How small can Mn¹⁴⁺ be?

Mn¹⁴⁺ (sodium-like manganese) has 11 electrons and a fixed nucleus, with H = Σᵢ(−½∇ᵢ² − 25/rᵢ) + W (continuum, nonrelativistic, atomic units), where W sums 1/rᵢⱼ over 55 pairs. What do bounds on energies prove about ⟨Σrᵢ⟩, ⟨Σrᵢ²⟩ and ⟨Σ1/rᵢ²⟩ in an exact ground state, of energy E?

Bounds are rounded outwards (lower ones down, upper ones up), as are the two percentages that pin ⟨Σ1/rᵢ²⟩. The gap and percentages come from the printed numbers.

The Hartree–Fock determinant [Ne] 3s ²S gives E ≤ −1062.3. So for an observable A and any number t, a lower bound L on H + tA gives, in the ground state, t⟨A⟩ ≥ L − E ≥ L + 1062.3. Smearing the 11 electrons to Gaussians of width s lowers their repulsion, and their difference from a screening charge (charges q shaped like exp(−r²/a²)) has a positive Coulomb energy. Dropping that square gives Onsager's inequality W ≥ Σᵢu(rᵢ) − D, with u(r) = maxₛ[Σq erf(r/√(a² + s²))/r − 1/(√(2π)s)] and D = ΣΣqq′/√(π(a² + a′²)). That leaves independent electrons, whose lowest levels we add up. At t = 0, (q, a) = (1.8, 0.063), (5.9, 0.19), (3.2, 0.44) gives D ≤ 221.84 (the unrounded sum of self-energies near 20.5, 73.1, 9.28 and cross terms near 59.9, 14.6, 44.5). At a few radii, with one term for each Gaussian and the smeared electron's self-energy last, adding the terms as rounded:

r | best s | u(r) | screened charge 25 − ru
0.05 | 0.048 | 22.6 + 33.2 + 8.1 − 8.3 = 55.6 | 22.2
0.1 | 0.064 | 15.9 + 30.6 + 8.0 − 6.2 = 48.3 | 20.2
0.2 | 0.10 | 8.8 + 24.0 + 7.5 − 4.0 = 36.3 | 17.7
0.5 | 0.24 | 3.58 + 11.55 + 5.39 − 1.66 = 18.86 | 15.6
1 | 0.51 | 1.79 + 5.84 + 3.09 − 0.78 = 9.94 | 15.1
2 | 1.1 | 0.89 + 2.92 + 1.57 − 0.36 = 5.02 | 15.0

Lower bounds on the filled levels of −½∇² − 25/r + u are 1s² −258.58, 2s² −45.04, 2p⁶ −41.70, 3s −16.52, so E ≥ −873.96 − 221.84 ≥ −1095.8. That gap, 33.5 or 3.2% of the upper bound's size, gets divided by t, so t can't be small, while a large t distorts the atom.

The virial theorem puts the kinetic energy at T ≤ 1095.8. Hardy's inequality gives ⟨Σ1/rᵢ²⟩ ≤ 8T ≤ 8767. Filling oscillator shells, 2 × 1.5 + 6 × 2.5 + 3 × 3.5 = 28.5, gives ⟨Σrᵢ²⟩ ≥ 28.5²/2T ≥ 0.37. Filling hydrogenic ones gives ⟨Σ1/rᵢ⟩ ≤ 2√((2/2 + 8/8 + 1/18)T) ≤ 95, so ⟨Σrᵢ⟩ ≥ 11²/95 ≥ 1.27. Adding tA to the one-electron potential, and refitting the screening, gives, around the best t:

A | t | L | ⟨A⟩
Σ1/rᵢ² | −0.02 | −1160.9 | ≤ 4930
Σ1/rᵢ² | −0.05 | −1290.2 | ≤ 4558
Σ1/rᵢ² | −0.1 | −1727.8 | ≤ 6655
Σ1/rᵢ² | 0.03 | −1017.7 | ≥ 1486
Σ1/rᵢ² | 0.07 | −937.2 | ≥ 1787
Σ1/rᵢ² | 0.15 | −823.1 | ≥ 1594
Σrᵢ | 70 | −924.6 | ≥ 1.96
Σrᵢ | 150 | −754.7 | ≥ 2.05
Σrᵢ | 300 | −467.7 | ≥ 1.98
Σrᵢ² | 150 | −990.1 | ≥ 0.48
Σrᵢ² | 300 | −911.8 | ≥ 0.50
Σrᵢ² | 700 | −743.3 | ≥ 0.45

With the term 300r², (q, a) = (1.7, 0.059), (6.6, 0.17), (2.8, 0.3) gives D ≤ 280.59 and, per electron, the lower bounds 1s² −248.04, 2p⁶ −21.20, 2s² −20.33, 3d 32.73, so H + tA ≥ −631.21 − 280.59 ≥ −911.8. Hence ⟨Σrᵢ²⟩ ≥ (−911.8 + 1062.3)/300 ≥ 0.50. Compared with t = 0, this filling has 1 more in 3d, with 1 fewer in 3s.

With the term 150r, (q, a) = (1.5, 0.056), (5.1, 0.15), (4.4, 0.27) gives D ≤ 276.72 and, per electron, the lower bounds 1s² −240.70, 2p⁶ −5.81, 2s² −4.45, 3d 47.25, so H + tA ≥ −477.91 − 276.72 ≥ −754.7. Hence ⟨Σrᵢ⟩ ≥ (−754.7 + 1062.3)/150 ≥ 2.05.

The term −0.05/r² lowers the effective l of s states to √(¼ − 0.1) − ½ = −0.11. Then (q, a) = (1.7, 0.052), (5.4, 0.17), (3.9, 0.38) gives D ≤ 241.43 and, per electron, the lower bounds 1s² −337.12, 2s² −51.22, 2p⁶ −42.39, 3s −17.74, so H + tA ≥ −1048.76 − 241.43 ≥ −1290.2. Hence ⟨Σ1/rᵢ²⟩ ≤ (−1290.2 + 1062.3)/(−0.05) ≤ 4558.

For comparison, per electron in the determinant's (not canonical) orbitals:

subshell | ⟨1/r²⟩ | ⟨r⟩ | ⟨r²⟩
1s | 1211 | 0.0615 | 0.00507
2s | 116 | 0.277 | 0.0901
2p | 37.5 | 0.244 | 0.0725
3s | 24.0 | 0.718 | 0.583
sum over all 11 | 2903 | 2.86 | 1.21

So ⟨Σ1/rᵢ²⟩, of which 1s supplies 83%, is pinned between 61% and 158% of the determinant's value. The bound on ⟨Σrᵢ⟩ reaches 72% (from T alone, 44%), and that on ⟨Σrᵢ²⟩, of which 3s supplies 48%, reaches 41% (from T alone, 31%). Neither gets an upper bound, since for t < 0 the energy is unbounded below.